Frustrating spins 1 on a triangle of triangles

All 9 sites have spin s = 1. H = Σ J Sᵢ·Sⱼ over 12 bonds:
J = 2 on 1–2, 1–3, 4–5, 4–6, 7–8, 7–9
J = 1 on 1–9, 3–4, 6–7
J = x on 2–3, 5–6, 8–9
As x rises from 0, bound the first point x* at which the ground state's total spin changes.

Bounds are rounded outwards (lower ones down, upper ones up), and the intercepts and slopes of the states' lines are rounded up. Percentages come from the printed bounds.

Write H = A + xB. For x ≤ 0, Lieb–Mattis applies to the sublattices {1,4,7} and {2,3,5,6,8,9}, of spins 3×1 = 3 and 6×1 = 6, so S = 3. Let E be the lowest energy with S = 3, and F that of the other 9 sectors. Certified diagonalization (0.5 s) gives, at x = 0:
S | multiplets | energy ≥ | slope ⟨B⟩ ≤
0 | 232 | −17.484 | 2.677
1 | 603 | −18.011 | 2.628
2 | 750 | −19.005 | 2.683
3 | 672 | −20.035 | 2.943
4 | 468 | −16.071 | 2.934
5 | 258 | −11.409 | 2.926
6 | 111 | −6.065 | 2.927
The 3 sectors left out have energy ≥ 0.275.

Split B into solvable pieces:
  S₂·S₃ ≥ −1×(1 + 1) = −2; likewise S₅·S₆ and S₈·S₉
So B ≥ −3×2 = −6. By Weyl, F ≥ −19.005 − 6x while E's state at x = 0 gives E ≤ −20.034 + 2.943x, so x* ≥ 1.029/8.943 ≥ 0.115.

E and F are concave, so they lie above their chords and below their states' lines ⟨A⟩ + x⟨B⟩. The spin holds while one of E's lines is under F's chords, and has changed once one of F's lines is under E's chords. A coarse scan first finds the spin changed at x = 1.5, so start there.
x = 1.5: E ≥ −15.686 with line −19.915 + 2.821x, and F ≥ −17.716 (S = 0) with line −13.605 − 2.739x.
  −20.034 + 2.943x minus F's chord is −1.029 at 0 and 2.0965 at 1.5, so x* ≥ 1.5×1.029/3.1255 ≥ 0.49.
  −13.605 − 2.739x minus E's chord is 6.43 at 0 and −2.0275 at 1.5, so x* ≤ 1.5×6.43/8.4575 ≤ 1.15.
x = 1: E ≥ −17.115 with line −20.002 + 2.888x, and F ≥ −16.949 (S = 2) with line −18.226 + 1.279x.
  [0, 1] is safe: at worst, at 1, −17.114 < −16.949.
  −20.002 + 2.888x minus F's chord is −0.165 at 1 and 2.046 at 1.5, so x* ≥ 1 + 0.5×0.165/2.211 ≥ 1.037.
  −18.226 + 1.279x minus E's chord is 0.168 at 1 and −0.6215 at 1.5, so x* ≤ 1 + 0.5×0.168/0.7895 ≤ 1.107.
x = 1.15: E ≥ −16.683 with line −19.985 + 2.873x, and F ≥ −16.798 (S = 0) with line −13.947 − 2.477x.
  −20.002 + 2.888x minus F's chord is −0.165 at 1 and 0.1172 at 1.15, so x* ≥ 1 + 0.15×0.165/0.2822 ≥ 1.087.
  −18.226 + 1.279x minus E's chord is 0.168 at 1 and −0.07215 at 1.15, so x* ≤ 1 + 0.15×0.168/0.24015 ≤ 1.105.
x = 1.1: E ≥ −16.8262 with line −19.9918 + 2.878x, and F ≥ −16.8262 (S = 2) with line −18.1102 + 1.1675x.
  −19.9918 + 2.878x minus F's chord is −0.1648 at 1 and 0.0002 at 1.1, so x* ≥ 1 + 0.1×0.1648/0.165 ≥ 1.0998.
  −18.1102 + 1.1675x minus E's chord is 0.00025 at 1.1 and −0.084575 at 1.15, so x* ≤ 1.1 + 0.05×0.00025/0.084825 ≤ 1.1002.

So 1.0998 ≤ x* ≤ 1.1002. The width is 0.036% of the lower end, and Weyl's bound reached 10% of that end. To first order in x, S = 2 would cross at (−19.005 + 20.035)/(2.943 − 2.683) ≈ 3.96. Classical spins start to cant near 1.00. Further diagonalization finds a ground state with S = 2 at x = 1.11; S = 0 at x = 1.5, 2, 3, 5 and 10.